Spectral gap of a quantum graph with eight vertices and 14 wires

The wires are AB, AG, BC, BE, BF, CE, DH, EF, FG of length 1; AD, CD, EG, EH, FH of length 3. The Hamiltonian is −d²/dx², with ψ continuous and outgoing slopes that add up to zero at each vertex, so λ₁ = 0. Bound the gap λ₂. How far does it rise when two vertices are merged?

Bounds are rounded outwards (lower ones down, upper ones up). Percentages and ratios come from the printed bounds.

No single cut disconnects the graph, so rearrangement compares it with a ring of the same length 24: λ₂ ≥ π²/144 ≥ 0.0685.

From above, take ψ linear on each wire, with A = −3, B = −4, C = −2, D = 10, E = −4, F = −4, G = −6, H = 9.

wire | ℓ | ∫ψ′² | ∫ψ | ∫ψ²
AB | 1 | 1 | −7/2 | 37/3
AD | 3 | 169/3 | 21/2 | 79
AG | 1 | 9 | −9/2 | 21
BC | 1 | 4 | −3 | 28/3
BE | 1 | 0 | −4 | 16
BF | 1 | 0 | −4 | 16
CD | 3 | 48 | 12 | 84
CE | 1 | 4 | −3 | 28/3
DH | 1 | 1 | 19/2 | 271/3
EF | 1 | 0 | −4 | 16
EG | 3 | 4/3 | −15 | 76
EH | 3 | 169/3 | 15/2 | 61
FG | 1 | 4 | −5 | 76/3
FH | 3 | 169/3 | 15/2 | 61
all | 24 | 724/3 | 1 | 1730/3

With its mean removed, λ₂ ≤ (724/3)/(1730/3 − 1²/24) = 5792/13839 ≤ 0.4186.

On all such functions, ∫ψ′² − 0.39∫ψ² has the diagonal (1.683, 3.48, 1.683, 0.7567, 2.497, 2.553, 1.683, 0.7567) and the off-diagonals −1.065 for ℓ = 1 and −0.5283 for ℓ = 3. Of its pivots 1.68, 2.81, 1.28, 0.215, −3.18, 4.92, 2.56, 0.185, one is negative, so these functions' gap exceeds 0.39. The rest of a general ψ vanishes at the vertices, adds its energy without a cross term, and costs at least π²/9. By Cauchy–Schwarz, 1/λ₂ ≤ 1/0.39 + 9/π², so λ₂ ≥ 0.2876. Dividing the wires into equal elements, the same two arguments give:

length | nodes | lower | upper | width/upper | time
1 | 18 | 0.357 | 0.371 | 3.8% | 2 ms
1/2 | 42 | 0.3593 | 0.3627 | 0.94% | 3 ms
1/4 | 90 | 0.35980 | 0.36063 | 0.23% | 6 ms
1/8 | 186 | 0.35991 | 0.36013 | 0.061% | 20 ms

On a wire of length ℓ, a solution of energy k² is fixed by its end values, which allows an exact count. The number of levels below k² is Σ⌊kℓ/π⌋ plus the number of negative Gaussian pivots of the vertex matrix with diagonal Σ cot kℓ and off-diagonals −1/sin kℓ.

Here every kℓ is below π, so only the pivots count.

k | pivots, A to H | count
0.59996 | 2.69, 4.68, 2.02, −0.308, 10.9, 4.71, 3.30, 1.2×10⁻⁵ | 1
0.59997 | 2.69, 4.68, 2.02, −0.308, 10.9, 4.71, 3.30, −0.00021 | 2

The count alone gives 0.359952 ≤ λ₂ ≤ 0.359965, and its lower bound is 5.3 times the first one.

Merging is one constraint, so the new gap lies between λ₂ and λ₃. The same count gives λ₃ ≤ 0.5139, and is repeated for seven of the 28 pairs, starting where the trial ψ differs most.

merged | trial ψ at its vertices | new λ₂ ≥ | new λ₂ ≤ | change of midpoint
D with G | 10, −6 | 0.50886 | 0.50887 | +41%
D with F | 10, −4 | 0.47673 | 0.47674 | +32%
F with H | −4, 9 | 0.48550 | 0.48551 | +35%
C with G | −2, −6 | 0.37786 | 0.37787 | +5.0%
C with E | −2, −4 | 0.36879 | 0.36880 | +2.5%
A with B | −3, −4 | 0.36058 | 0.36059 | +0.17%
D with H | 10, 9 | 0.36112 | 0.36113 | +0.32%

Among these, the largest rise is 41%, for D with G.